The Ising ferromagnet in a field on a three-dimensional net with coordination 6 and 8, from its Lee–Yang zeros

The infinite net has sites A and B in each cell (r₁,r₂,r₃). The bonds are A–B, A–B(−1,0,0), A–B(0,−1,0), A–B(0,0,−1), A–B(−1,−1,0), A–B(−1,0,−1), B–B(0,0,1) and their translates, where a bare letter means cell 0. Relative to all spins up, each bond of unlike spins has weight u = e^(−2βJ) = 4/5, and each down spin z = e^(−2βh) = 1/2. Bound p = lim (ln Z)/N per site.

Bounds are rounded outwards (lower ones down, upper ones up), and the table's gaps come from the printed numbers.

By Lee and Yang all zeros lie at z = e^(iθ), so p is the mean of g(x) = ½ ln(1/4 + (1/2)x) over x = 2 − 2cos θ in [0, 4], and g's derivatives alternate in sign. The cluster expansion p = Σ bₖzᵏ gives cₖ = ⟨cos kθ⟩ = −k bₖ, and then ⟨x⟩ = 2 − 2c₁, ⟨x²⟩ = 6 − 8c₁ + 2c₂, and so on.

A cell has one site of coordination 6 and one site of coordination 8, seven bonds, two triangles and six four-rings. Expanding the density of down spins on Weitz's tree of self-avoiding walks gives, per cell of two sites:
2b₁ = u⁶ + u⁸, so c₁ ≈ −0.2150
2b₂ = (11/2)u¹² − 5u¹⁴ − (3/2)u¹⁶, so c₂ ≈ −0.1158
2b₃ = 17u¹⁶ − (44/3)u¹⁸ − 32u²⁰ + 27u²² + (10/3)u²⁴, so c₃ ≈ −0.09049
2b₄ = u¹⁸ + 41u²⁰ + 40u²² − (1589/4)u²⁴ + 374u²⁶ + (169/2)u²⁸ − 135u³⁰ − (35/4)u³², so c₄ ≈ −0.05928
2b₅ = 10u²² + 115u²⁴ + 380u²⁶ − 2265u²⁸ + (6356/5)u³⁰ + 3764u³² − 4276u³⁴ + 333u³⁶ + 643u³⁸ + (126/5)u⁴⁰, so c₅ ≈ −0.04195
2b₆ = 62u²⁶ + 414u²⁸ + 1610u³⁰ − (17083/2)u³² − 7347u³⁴ + (161014/3)u³⁶ − 50981u³⁸ − 12804u⁴⁰ + (100867/3)u⁴² − (13323/2)u⁴⁴ − 2968u⁴⁶ − 77u⁴⁸, so c₆ ≈ −0.02437

For k = 0, 1, …, the moments mₖ = ⟨xᵏ⟩ begin 1, 949186/390625, then about 7.48800, 25.2397, 88.9179, 321.525. The means of (4 − x)xᵏ begin 613314/390625, then about 2.23167, 4.71227, 12.0410, 34.1468. These means, and the rules and series below, use the unrounded cₖ.

A Gauss, Radau or Lobatto rule replaces the spectrum by a few weighted nodes with the same moments up to order K, fixing none, one or both ends of x's range as nodes. The others are the roots of a polynomial that is orthogonal under the weight which vanishes at those ends. The rule integrates a Hermite interpolant of g, whose remainder has one sign, so rules with a node at 0 give lower bounds and the others upper bounds.
K = 1: Lobatto gives 0.3925 g(0) + 0.6075 g(4) ≈ −0.272 + 0.246, so p ≥ −0.026.
   Gauss gives g(2.430), so p ≤ 0.191.
K = 2: Radau gives 0.2115 g(0) + 0.7885 g(3.082) ≈ −0.147 + 0.230, so p ≥ 0.083.
   Radau gives 0.6089 g(1.421) + 0.3911 g(4) ≈ −0.012 + 0.159, so p ≤ 0.147.
K = 3: Lobatto gives 0.1283 g(0) + 0.5597 g(2.112) + 0.3120 g(4) ≈ −0.0889 + 0.0747 + 0.1265, so p ≥ 0.112.
   Gauss, from the roots of x² − 4.4487x + 3.3219, gives 0.4194 g(0.9493) + 0.58061 g(3.4994) ≈ −0.0675 + 0.2012, so p ≤ 0.134.
K = 4: Radau, from the roots of x² − 5.14574x + 5.46997, gives 0.08304 g(0) + 0.425505 g(1.50063) + 0.49145 g(3.6451) ≈ −0.05756 + 0.00007 + 0.17908, so p ≥ 0.1215.
   Radau, from the roots of x² − 3.46898x + 1.92941, gives 0.3092 g(0.6957) + 0.447040 g(2.77326) + 0.24376 g(4) ≈ −0.07953 + 0.11011 + 0.09884, so p ≤ 0.1295.

Gaps are relative to the last row's midpoint, p ≈ 0.127.
K | p ≥ | p ≤ | gap/p
5 | 0.1249 | 0.1280 | 2.4%
6 | 0.1261 | 0.1274 | 1.0%
7 | 0.12665 | 0.12714 | 0.39%
These rules and 7 exact moments took 3 s. Up to K = 1 the lower rules don't beat the trivial p ≥ 0. The cluster expansion begins with about 0.1075 + 0.01448 + 0.003770 + 0.0009262 ≈ 0.1267. Over a range of z, K = 7 gives:
z | p ≥ | p ≤
1/10 | 0.022106 | 0.022107
1/4 | 0.057896 | 0.057899
1/2 | 0.12665 | 0.12714
3/4 | 0.2070 | 0.2155
9/10 | 0.250 | 0.281

The magnetization is M = ⟨(3/4)/(1/4 + (1/2)x)⟩. That function's derivatives have the opposite signs, so the K = 7 rules swap sides and give 0.6916 ≤ M ≤ 0.6987. Using only |cₖ| ≤ 1 beyond order 7 would leave a gap of 0.0018 in p, 3.7 times the one in the row K = 7.